Seven neutrons in the 0i13/2 shell with an attraction in J = 12 pairs alone: bounds on the lowest I = 13/2 level

Seven neutrons occupy one j = 13/2 orbit, a finite basis of 14 states. In MeV,
H = −n₁₂,
where n_J counts the pairs of angular momentum J = 0, 2, …, 12. The lowest level thus has as many J = 12 pairs as its quantum numbers permit. Bound E, the lowest of the 13 levels with total spin I = 13/2.

Bounds are rounded outwards (lower ones down, upper ones up), and the certificate's collected terms down. Gaps and percentages come from the printed numbers.

⟨H⟩ depends only on the mean n_J ≥ 0, so minimizing it under any conditions that every state obeys bounds E from below. There are 7·6/2 = 21 pairs, so E ≥ 21·(−1) = −21. Written as a sum over pairs, I² fixes X = 6 n₂ + 20 n₄ + 42 n₆ + 72 n₈ + 110 n₁₀ + 156 n₁₂ at I(I + 1) + 7·5·j(j + 1) = 195/4 + 6825/4 = 1755. These sum rules give −11.250, at n₀ = 39/4 and n₁₂ = 45/4.

The square of the rank-k multipole operator (k = 2, …, 13) can't be negative. Recoupled into pairs, it is G_k = 7 + 2 Σ R_k(J) n_J ≥ 0, with R_k(J) = −14{13/2 13/2 J; 13/2 13/2 k} (a 6j symbol). With v particles unpaired (the seniority), the quasi-spin Casimir gives n₀ = (7 − v)(9 − v)/28. The levels divide into 1 with v = 1, 1 with v = 3, 6 with v = 5 and 5 with v = 7, so n₀ ≤ 12/7.

Of these 13 inequalities the minimum violates seven. Each step imposes the violated one that raises the bound most. Only the closest runners-up are named, and bounds come from the unrounded minima.
1. G₃ = 7 − (48620 n₀ + 31603 n₂ + 2105 n₄ − 19994 n₆ − 16654 n₈ + 10725 n₁₀ + 17303 n₁₂)/24310 is −20.5 there. Imposing G₃ ≥ 0 gives E ≥ −9.664, at n₄ ≈ 10.39, n₆ ≈ 0.946 and n₁₂ ≈ 9.66. In its place, G₁₃ (which was −13) would give −10.049, G₅ (which was −22) would give −10.444 and n₀ ≤ 12/7 would give −10.929.
2. G₄ = 7 + (7956 n₀ + 3519 n₂ − 2263 n₄ − 3006 n₆ + 1494 n₈ + 2349 n₁₀ − 3861 n₁₂)/3978 is −9.00 there. Imposing G₄ ≥ 0 gives E ≥ −8.916, at n₀ ≈ 3.73, n₆ ≈ 7.91, n₈ ≈ 0.444 and n₁₂ ≈ 8.92. In its place, G₁₂ (which was −3.5) would give −9.500, G₆ (which was −4.9) would give −9.508 and G₉ (which was −0.59) would give −9.647.
3. G₅ = 7 − (184756 n₀ + 39083 n₂ − 81415 n₄ − 2886 n₆ + 64614 n₈ − 60159 n₁₀ + 73931 n₁₂)/92378 is −7.66 there. Imposing G₅ ≥ 0 gives E ≥ −8.433, at n₂ ≈ 3.16, n₄ ≈ 4.48, n₆ ≈ 0.809, n₈ ≈ 4.13 and n₁₂ ≈ 8.43. In its place, G₁₃ (which was −1.2) would give −8.666.
4. G₆ = 7 + (41990 n₀ − 969 n₂ − 15865 n₄ + 13521 n₆ − 3489 n₈ − 2425 n₁₀ − 10153 n₁₂)/20995 is −0.77 there. Imposing G₆ ≥ 0 gives E ≥ −8.412, at n₀ ≈ 1.31, n₂ ≈ 0.607, n₄ ≈ 6.35, n₈ ≈ 4.30, n₁₀ ≈ 0.0207 and n₁₂ ≈ 8.41.
5. G₉ = 7 − (193154 n₀ − 96577 n₂ + 74727 n₄ − 68471 n₆ + 59179 n₈ + 38051 n₁₀ + 2171 n₁₂)/96577 is −2.8 there. Imposing G₉ ≥ 0 gives E ≥ −8.399, at n₀ ≈ 0.876, n₂ ≈ 1.49, n₄ ≈ 5.58, n₆ ≈ 0.451, n₈ ≈ 4.12, n₁₀ ≈ 0.0800 and n₁₂ ≈ 8.40.
Now all 13 hold. For a certificate, subtract the conditions with rounded multipliers, collect terms, and give all 21 pairs the lowest coefficient:
H ≥ H − 0.2152 G₃ − 0.3007 G₄ − 0.2129 G₅ − 0.07196 G₆ − 0.00479 G₉ + 0.003014 (X − 1755)
≥ −10.92842 + 0.12046 n₀ + 0.12044 n₂ + 0.12042 n₄ + 0.12043 n₆ + 0.12045 n₈ + 0.12047 n₁₀ + 0.12050 n₁₂
≥ −10.92842 + 21·0.12042 ≥ −8.400. The unrounded certificate, which isn't printed, proves the stronger −8.399.
Leaving out one group at a time, the linear program falls to −10.929 without the odd-rank G_k and to −9.647 without the even-rank G_k, and can spare seniority.

Trial states in this sector bound E from above. The one of seniority 1, with n_J ≈ 1.71, 1.07, 1.93, 2.79, 3.64, 4.50, 5.36, gives E ≤ −5.357. One of greatest G₂, with n_J ≈ 1.23, 0.89, 3.30, 2.98, 2.94, 3.46, 6.19, gives E ≤ −6.193. The best I = 13/2 vector in 125 determinants (50 ms), with n_J ≈ 1.05, 0.92, 3.45, 2.97, 3.11, 3.27, 6.23, gives E ≤ −6.233. The best vector's excess of 2.167 MeV over −8.400 comes from the certificate's terms (multiplier times value in the unrounded state), led by 0.3007·2.75 for G₄ (38%), 0.2129·2.61 for G₅ (26%), 0.2152·2.11 for G₃ (21%) and 0.07196·4.45 for G₆ (15%).

For O of the form a†a†a† (T1) or a†a†a (T2), the three-body terms of O†O + OO† ≥ 0 cancel, which leaves 34 matrix conditions on the n_J, of size ≤ 7. Step 5 violates 23, above all T2 at rank 7/2. That one implies 4 n₀ + 10 n₂ + 27 n₄ + 32 n₆ + 12 n₈ + 116 n₁₀ − 86 n₁₂ ≥ 0, where step 5 has −480, and this cut alone gives −7.251. With all 34, a minimum (uncertified) has n_J ≈ 1.13, 0.87, 3.97, 2.48, 3.04, 2.97, 6.54.
conditions | E ≥ | gap | time
sum rules | −11.250 | 502% | <1 ms
linear program | −8.399 | 217% | 1 ms
+ T1 | −6.640 | 41% | 20 ms
+ T2 | −6.543 | 31% | 40 ms
Gaps to the upper bound are shares of the 1 MeV spread of the pair energies. So −6.543 ≤ E ≤ −6.233 MeV, with the lower bound from the T2 row, whose own certificate isn't printed.

Nearby spins have these numbers of levels, two lower bounds and upper bound.
I | levels | linear program | + T1, T2 | E ≤
5/2 | 7 | −8.237 | −6.320 | −5.737
7/2 | 9 | −8.272 | −6.360 | −6.043
9/2 | 10 | −8.311 | −6.410 | −6.103
11/2 | 11 | −8.359 | −6.471 | −6.169
13/2 | 13 | −8.399 | −6.543 | −6.233
15/2 | 12 | −8.444 | −6.619 | −6.257
17/2 | 13 | −8.496 | −6.702 | −6.430
19/2 | 12 | −8.553 | −6.786 | −6.399
A further trial vector, of unrestricted spin, puts the ground state at or below −8.688. Run on all 24 possible spins, listed or not, the linear program leaves 25/2 ≤ I ≤ 49/2 for it, the least bound among the rest being −8.685 at I = 23/2. Adding T1 and T2 proves that I = 49/2, the least bound among the rest being −8.616 at I = 21/2, where only the linear program was run.